Quantum Max Cut on a graph with 6 vertices and 11 edges, with weights

On 6 qubits, hᵢⱼ = (1 − SWAPᵢⱼ)/2 projects on a singlet. Bound the top eigenvalue λ of Σ w hᵢⱼ over the 11 edges:
w = 3 on 2–3, 2–4, 2–5, 2–6
w = 2 on 3–4, 3–5, 3–6, 4–5, 4–6, 5–6
w = 1 on 1–2

Bounds are rounded outwards (lower ones down, upper ones up). Percentages come from the printed bounds, and the share of λ that the matching achieves is rounded down.

Any state's score bounds λ from below. A maximum cut, {1,4,5,6} | {2,3}, misses 2–3, 4–5, 4–6, 5–6, and scores 16/2 as a product state. Singlets on the matching 2–6, 3–4 leave 1/4 on the other edges, and score 5 + 20/4 = 10.

From above, a star of d edges has Σh ≤ (d+1)/2, so the positive parts of 2⟨h⟩ − 1 form a fractional matching. Its dual, yᵢ + yⱼ ≥ w with y = 2 on {2} and 1 on {3,4,5,6} (0 elsewhere), gives λ ≤ (25 + 6)/2 = 15.5.

Squares of Hermitian operators are nonnegative, and expand by h² = h and {hᵢⱼ, hᵢₖ} = (hᵢⱼ + hᵢₖ − hⱼₖ)/2. Images are under the 24 symmetries generated by (5 6), (3 4) and (4 5).
  (10 − 2h₁₂ − 5(h₂₃ + h₂₄ + h₂₅ + h₂₆))² = 100 − 16h₁₂ − 32.5(h₂₃ + h₂₄ + h₂₅ + h₂₆) − 5(h₁₃ + h₁₄ + h₁₅ + h₁₆) − 12.5(h₃₄ + h₃₅ + h₃₆ + h₄₅ + h₄₆ + h₅₆), weight 7
  (7 − 4(h₂₃ + h₃₄ + h₃₅ + h₃₆))² = 49 − 16(h₂₃ + h₃₄ + h₃₅ + h₃₆) − 8(h₂₄ + h₂₅ + h₂₆ + h₄₅ + h₄₆ + h₅₆), weight 3, 4 images
The weighted sum is ≥ 0, with constant 7×100 + 4×3×49 = 1288. Dropping non-edges, each coefficient of −h should reach 116w:
  1–2: 7×16 = 112, short by 4
  2–3, 2–4, 2–5, 2–6: 7×32.5 + 3×16 + 3×3×8 = 347.5, short by 0.5 each
  3–4, 3–5, 3–6, 4–5, 4–6, 5–6: 7×12.5 + 2×3×16 + 2×3×8 = 231.5, short by 0.5 each
Since h ≤ 1, λ ≤ (1288 + 9)/116 < 11.1811.

Diagonalization certifies 10.38600 ≤ λ ≤ 10.38601. Measured from the lower end, the stars are 49% off and these squares 7.7%. At level k of a hierarchy, a semidefinite program finds the best sum of squares of degree-k polynomials in Paulis or swaps:
  Pauli level 1 (4 moments): λ ≤ 11.6876, 13% off
  swap level 1 (9 moments): λ ≤ 10.8340, 4.3% off
  Pauli level 2 (9 moments): λ ≤ 10.8229, 4.2% off
  swap level 2 (11 moments): λ ≤ 10.38601, <0.001% off

Uncertified ⟨h⟩ at swap level 1 (in brackets, one of several top eigenstates, symmetrized), for one edge of each symmetry class: 0.42 (0.44) on 1–2, 0.42 (0.50) on 2–3, 0.45 (0.33) on 3–4. The relaxation puts 4.364 on the 10 pairs within {2…6}, where a total spin ≥ 1/2 allows (5 − 1)(5 + 3)/8 = 4. That constraint alone gives 10.4381, closing 88% of the gap.

Total spin 3 scores 0. For each lower total spin S, the top eigenvalue, and its bound from swap level 1 with ⟨hS²⟩ = S(S+1)⟨h⟩ imposed:
  S = 2, irrep [5,1], dimension 6 − 1 = 5: x/2 ≈ 7.933, where x² − 17x + 18 = 0; bound 7.933
  S = 1, irrep [4,2], dimension 15 − 6 = 9: x/2 ≈ 10.386, where x² − 33x + 254 = 0; bound 10.387
  S = 0, irrep [3,3], dimension 20 − 15 = 5: 10; bound 10.001
Only S = 1 has a bound reaching λ.

By the printed squares alone, the matching achieves 10/11.1811 ≥ 89.4% of λ.